Bounds on the spin states of a ligand-centred triangle of ions of spin 1, 1/2 and 1/2, with a hole

The cluster has six orbitals and seven electrons, with model parameters in eV:
- ion A: orbitals d₁ and d₂ at ε = −3; U = 3, J = 0.5
- ions B and C: orbital d₁ at ε = −1; U = 3
- ligand L: orbitals x and y at ε = −8; U = 4, J = 0.8
Each atom has Σ εᵢnᵢ + U Σ nᵢ↑nᵢ↓, plus Kanamori's (U − 5J/2)nᵢnⱼ − 2J Sᵢ·Sⱼ + J(c†ᵢ↑c†ᵢ↓cⱼ↓cⱼ↑ + h.c.) for each pair of its orbitals. The hopping −t Σσ (c†ᵢσ cⱼσ + h.c.) has t = 1.2 for A(d₁)–L(x); t = −0.6 for B(d₁)–L(x) and C(d₁)–L(x); t = 1.04 for B(d₁)–L(y); t = −1.04 for C(d₁)–L(y).

E(S) is this finite model's lowest energy with total spin S, measured from −22.5 eV, the rounded minimum without hopping. Which spin is lowest, and how much of the Hilbert space does a proof need?

Bounds are rounded outwards (lower ones down, upper ones up, after a tiny safety margin that can shift even round values). Unless stated otherwise, differences and percentages come from the printed numbers.

Write n(s) for an atom with n electrons and spin s. The atomic multiplets used below are
- A: 1(1/2) at −3; 2(1) at −4.5; 2(0) at −3.5; 3(1/2) at −2.5
- B and C: 0(0) at 0; 1(1/2) at −1; 2(0) at 1
- L: 2(1) at −14.4; 2(0) at −12.8 and −11.2; 3(1/2) at −16; 4(0) at −16

Sort the states of spin S into classes by the multiplet on each atom, merging classes that differ by a symmetry of the bond pattern. If a state's parts have lengths xₖ, then ⟨H⟩ ≥ Σ fₖxₖ² − 2Σ τₖₗxₖxₗ, where fₖ is class k's atomic energy and τₖₗ, for l < k, is the norm of the hopping between two classes. So this comparison matrix's lowest eigenvalue bounds E(S) from below. H also conserves the parity of the electron count in each of {A(d₁), B(d₁), C(d₁), L(x), L(y)} and A(d₂), so each parity sector can have its own matrix, and E(S) is at least the least of their bounds. Numerically a lowest state lies in (even, odd) for S = 1/2, 3/2 and 5/2. There the matrix has 30 classes for S = 1/2, 18 classes for S = 3/2 and three classes for S = 5/2, of which the table lists the main ones.

class | A B C L | f | τ to earlier rows, S = 1/2 | τ to earlier rows, S = 3/2 | τ to earlier rows, S = 5/2 | x² at the bound, S = 1/2 | true weight
1 | 2(1) 1(1/2) 1(1/2) 3(1/2) | 0 | – | – | – | 0.352 | 0.471
2 | 2(0) 1(1/2) 1(1/2) 3(1/2) | 1 | – | – | no such state | 0.062 | 0.015
3 | 2(1) 1(1/2) 0(0) 4(0) | 1 | 1.90 to 1 | 1.90 to 1 | no such state | 0.115 | 0.205
4 | 1(1/2) 1(1/2) 1(1/2) 4(0) | 1.5 | 1.47 to 1, 0.849 to 2 | 1.47 to 1, 0.849 to 2 | no such state | 0.072 | 0.051
5 | 2(0) 1(1/2) 0(0) 4(0) | 2 | 1.90 to 2 | no such state | no such state | 0.022 | 0.003
6 | 2(1) 2(0) 0(0) 3(1/2) | 3 | 1.20 to 3 | 1.20 to 3 | no such state | 0.033 | 0.037
7 | 3(1/2) 1(1/2) 0(0) 3(1/2) | 3 | 1.20 to 3, 1.20 to 5 | 1.20 to 3 | no such state | 0.065 | 0.042
8 | 1(1/2) 2(0) 1(1/2) 3(1/2) | 3.5 | 1.70 to 4 | 1.70 to 4 | no such state | 0.042 | 0.022
9 | 2(1) 2(0) 1(1/2) 2(1) | 3.6 | 1.47 to 1, 1.47 to 6, 1.47 to 8 | 1.47 to 1, 1.47 to 6, 1.20 to 8 | 1.47 to 1 | 0.052 | 0.048
10 | 3(1/2) 1(1/2) 1(1/2) 2(1) | 3.6 | 1.20 to 1, 1.04 to 2, 2.08 to 7 | 1.20 to 1, 1.04 to 2, 1.70 to 7 | 1.20 to 1 | 0.054 | 0.035
11 | 2(1) 2(0) 1(1/2) 2(0) | 5.2 | 1.47 to 1, 0.849 to 6, 0.849 to 8 | 1.47 to 1, 0.849 to 6, 0.849 to 8 | no such state | 0.022 | 0.023
12 | 3(1/2) 1(1/2) 1(1/2) 2(0) | 5.2 | 1.04 to 1, 0.600 to 2, 1.20 to 7 | 1.04 to 1, 0.600 to 2, 1.20 to 7 | no such state | 0.018 | 0.010
13 | 2(1) 2(0) 1(1/2) 2(0) | 6.8 | 1.34 to 1, 0.849 to 6, 0.849 to 8 | 1.34 to 1, 0.849 to 6, 0.849 to 8 | no such state | 0.014 | 0.011
14 | 3(1/2) 1(1/2) 1(1/2) 2(0) | 6.8 | 1.04 to 1, 0.600 to 2, 1.20 to 7 | 1.04 to 1, 0.600 to 2, 1.20 to 7 | no such state | 0.013 | 0.004
the rest | … | … | … | … | … | 0.064 | 0.023

With their entries unrounded, the whole matrices' lowest eigenvalues are at least −3.857, −3.476 and −0.816. Next, keep all states below a cut in f. Alone they give an upper bound. Keeping their coupling to the rest, whose own block is replaced by floors from its comparison matrix, gives a lower bound. For S = 1/2 the cuts keep 6, 28, 112, 170 and 202 of 210 states. The last row is a verified diagonalization, and the others took 0.6 s in all.

method | E(1/2) | E(3/2) | E(5/2)
classes by charge alone | ≥ −3.670 | ≥ −3.370 | ≥ −0.816
classes by multiplet | ≥ −4.142 | ≥ −3.583 | ≥ −0.816
classes by multiplet and parity | ≥ −3.857 | ≥ −3.476 | ≥ −0.816
cut at 1 eV | [−3.857, 0.001] | [−3.476, 0.001] | [−0.525, 0.001]
cut at 3 eV | [−3.769, −1.554] | [−2.935, −1.463] | [−0.525, 0.001]
cut at 6 eV | [−2.785, −2.447] | [−2.433, −2.244] | [−0.525, −0.524]
cut at 10 eV | [−2.725, −2.609] | [−2.421, −2.377] | [−0.525, −0.524]
cut at 16 eV | [−2.709, −2.706] | [−2.421, −2.420] | [−0.525, −0.524]
all states | [−2.7086, −2.7085] | [−2.4201, −2.4200] | [−0.5245, −0.5244]

For S = 1/2 the multiplet bound in the sector shown misses the last row's upper end by 1.1485 eV, or 42% of |E(1/2)|, which measures the gain from hopping. Making the true state's couplings between classes all negative accounts for 0.1% of the unrounded slack; that part is interference around loops of classes. Finer classes needn't help: for S = 1/2 and 3/2, splitting the charge classes by multiplet lowers the bound. The ground state is a doublet, and the quartet is 288.4 to 288.6 meV higher. Given its upper bound, the rows down to the cut at 6 eV already exclude the other spins shown.

With every hopping scaled, the bound by multiplet and parity and a numerical eigenvector give these brackets.

factor | E(1/2) | E(3/2) | E(5/2) | width/|E(1/2)|
0.25 | [−0.384, −0.279] | [−0.381, −0.261] | [−0.062, −0.037] | 38%
0.5 | [−1.271, −0.916] | [−1.222, −0.848] | [−0.235, −0.144] | 39%
1.5 | [−6.981, −4.916] | [−6.081, −4.241] | [−1.569, −1.047] | 42%
2 | [−10.334, −7.360] | [−8.847, −6.187] | [−2.402, −1.648] | 40%